Two qubits with Heisenberg exchange, and two modes with rotating-wave and longitudinal coupling

With Pauli matrices X, Y, Z and untruncated oscillators a and b, in units of a's quantum,
H = 0.25(Z₁ + Z₂) − 0.5(X₁X₂ + Y₁Y₂ + Z₁Z₂) + a†a + 2b†b + [(0.5X₁ − 0.5iY₁ + 0.25X₂ − 0.25iY₂)a† + h.c.] + 0.3Z₁(b + b†).
Bound the ground energy E from below, by sums of squares and by constraints on the ground state's moments.

Bounds are rounded outwards (lower ones down, upper ones up). Gaps and percentages come from the printed numbers, unless stated otherwise.

H is real and commutes with Z₁Z₂(−1)^(a†a). A Ritz state with up to 4 quanta gives E ≤ −1.37723932, which is S ≈ 0.377 below the uncoupled level at −1.000. Dropping the squares A†A with A = 0.5X₁ − 0.5iY₁ + 0.25X₂ − 0.25iY₂ + a and 2A†A with A = 0.15Z₁ + b leaves −0.67 − 0.25Z₁ + 0.125Z₂ − 0.75(X₁X₂ + Y₁Y₂) − 0.5Z₁Z₂, so E ≥ −1.7162, a gap of 0.90 S.

Any other squares A†A may be dropped too, if what remains acts on the qubits alone. Letting A combine a, a†, b, b† and qubit operators of the same symmetry gives −1.4983, closing 64% of that gap. Further terms in A, the best pair first, with the runners-up in brackets:
Z₁a and Z₁a†: −1.4051, 92% closed (in their place, the pair with Z₁Z₂a would reach about −1.4103 and that with Z₂a −1.4155).
X₁b and X₁b†: −1.3922, 96% closed (in their place, the pair with iY₁b would reach about −1.3922 and that with Z₂a −1.3943).
Z₂a and Z₂a†: −1.3793, 99% closed (in their place, the pair with Z₁Z₂a would reach about −1.3793 and that with iY₁Z₂b −1.3903).
Z₁Z₂a and Z₁Z₂a†: −1.37778, 99.8% closed (in their place, the pair with X₁Z₂b would reach about −1.37802 and that with iY₁b −1.37811).

Pruned and rounded, such a certificate is H = R + Σ Qᵢⱼvᵢ†vⱼ, with Q positive semidefinite and given by its lower triangle:
v = (X₁, iY₁, X₂, iY₂, Z₁X₂, iZ₁Y₂, a, a†, Z₁a, Z₁a†),
Q = [0.219; −0.032, 0.219; 0.012, −0.076, 0.067; −0.076, 0.012, −0.045, 0.067; −0.076, 0.012, 0.035, −0.013, 0.067; 0.012, −0.076, −0.013, 0.035, −0.045, 0.067; 0.177, −0.177, 0.15, −0.15, 0.025, −0.025, 0.442; 0.073, 0.073, −0.025, −0.025, −0.025, −0.025, 0, 0.058; −0.177, 0.177, 0.025, −0.025, 0.15, −0.15, −0.058, 0, 0.442; 0.073, 0.073, −0.025, −0.025, −0.025, −0.025, 0, 0.058, 0, 0.058].
v = (Z₁, b),
Q = [0.046; 0.3, 2].
Expanding reproduces H's terms with oscillators, here up to adjoints:
X₁a: 0.177 + 0.073 + 0.177 + 0.073 = 0.5
iY₁a: 0.177 + 0.073 + 0.177 + 0.073 = 0.5
X₂a: 0.15 − 0.025 + 0.15 − 0.025 = 0.25
iY₂a: 0.15 − 0.025 + 0.15 − 0.025 = 0.25
Z₁b: 0.3
a†a: 0.442 + 0.058 + 0.442 + 0.058 = 1
b†b: 2
Z₁X₂a: 0.025 − 0.025 + 0.025 − 0.025 = 0
iZ₁Y₂a: 0.025 − 0.025 + 0.025 − 0.025 = 0
Z₁a†a: −2·0.058 + 2·0.058 = 0
What remains is R = −0.868 − 0.07(Z₁ − Z₂) − 0.548(X₁X₂ + Y₁Y₂) − 0.552Z₁Z₂, whose lowest eigenvalue gives E ≥ −1.421. This short version closes 87% of the first gap.

Allowing every A that is linear in the oscillators is the same as minimizing ⟨H⟩ over moments of degree 2 with all ⟨A†A⟩ ≥ 0, and gives −1.377261. An eigenstate also has ⟨[H, O]⟩ = 0, which that optimum violates. Of the most violated cases, these four gain most, with shares from unrounded bounds:
[H, Z₁Z₂b] = −0.3Z₂ − 2Z₁Z₂b − X₁Z₂ab + X₁Z₂a†b − i(Y₁Z₂ab + Y₁Z₂a†b) − 0.5(Z₁X₂ab − Z₁X₂a†b) − 0.5i(Z₁Y₂ab + Z₁Y₂a†b) has the mean −5.8e-4. Imposed alone, it closes under 1% of what is left.
[H, Z₁b] = −0.3 − 2Z₁b − i(X₁Y₂b − Y₁X₂b) − X₁ab + X₁a†b − i(Y₁ab + Y₁a†b) has the mean 5.9e-4. Imposed alone, it closes under 1% of what is left.
[H, iY₂a] = −0.25 − 0.25Z₂ − 0.5iX₁Y₂ − 0.5Y₁Y₂ + 0.5X₂a − iY₂a + X₁Z₂a − Z₁X₂a − 0.5(Z₂a² + Z₂a†a) has the mean 2.0e-4. Imposed alone, it closes under 1% of what is left.
[H, X₂a] = −0.25 − 0.25Z₂ − 0.5X₁X₂ + 0.5iY₁X₂ − X₂a + 0.5iY₂a + i(Y₁Z₂a − Z₁Y₂a) + 0.5(Z₂a² − Z₂a†a) has the mean 2.0e-4. Imposed alone, it closes under 1% of what is left.
A ground state has ⟨O†[H, O]⟩ ≥ 0 as well, since O cannot lower its energy. The cases that limit the fourth moments are
O = a²: ⟨X₁a†²a − iY₁a†²a + 0.5X₂a†²a − 0.5iY₂a†²a + 2a†²a²⟩ ≤ 0.
O = ab: ⟨0.3Z₁a†b†a + 0.5X₁a†b†b − 0.5iY₁a†b†b + 0.25X₂a†b†b − 0.25iY₂a†b†b + 3a†b†ab⟩ ≤ 0.
O = b²: ⟨0.6Z₁b†²b + 4b†²b²⟩ ≤ 0.

In the table O runs over the products whose commutator fits the degree, and ⟨Oᵢ†[H, Oⱼ]⟩ is a positive matrix. A row keeps the bound from a subset of its constraints if that came out higher.
constraints | moments | lower bound | gap/S | time
degree 2: squares | 65 | −1.377261 | 5.8e-5 | 30 ms
and [H, O] | 65 | −1.3772491 | 2.6e-5 | 30 ms
and O†[H, O] | 65 | −1.3772487 | 2.5e-5 | 50 ms
degree 4: squares alone | 291 | −1.377261 | 5.8e-5 | 0.3 s
and O†[H, O] for O = a², ab, b² | 291 | −1.37723933 | 2.7e-8 | 0.2 s
and [H, O] | 291 | −1.37723933 | 2.7e-8 | 0.3 s
and O†[H, O] | 291 | −1.37723933* | 2.7e-8 | 0.8 s
*Proved, but the solver was too inaccurate to tell whether these constraints give more.
Squares of degree 4 alone gain nothing, as their quartic terms cannot cancel. The solver's residuals are bounded with the ground state's ‖aᵏψ‖ ≤ 1.5ᵏ and ‖bᵏψ‖ ≤ 0.15ᵏ, which follow from taking those powers for O. Maximizing ⟨H⟩ under the last row's constraints gives E ≤ −1.377193 with no trial state.

With ⟨H⟩ held below the Ritz bound, the sixth row encloses these moments of the equal mixture of ground states:
moment | first row's optimum (uncertified) | proved
⟨Z₁⟩ | −0.279 | [−0.2799, −0.2797]
⟨Z₂⟩ | −0.510 | [−0.5113, −0.5112]
⟨X₁X₂⟩ | 0.589 | [0.5891, 0.5892]
⟨Y₁Y₂⟩ | 0.589 | [0.5891, 0.5892]
⟨Z₁Z₂⟩ | −0.209 | [−0.2090, −0.2089]
⟨X₁a⟩ | −0.375 | [−0.3745, −0.3744]
⟨iY₁a⟩ | −0.375 | [−0.3745, −0.3744]
⟨X₂a⟩ | −0.312 | [−0.3109, −0.3108]
⟨iY₂a⟩ | −0.312 | [−0.3109, −0.3108]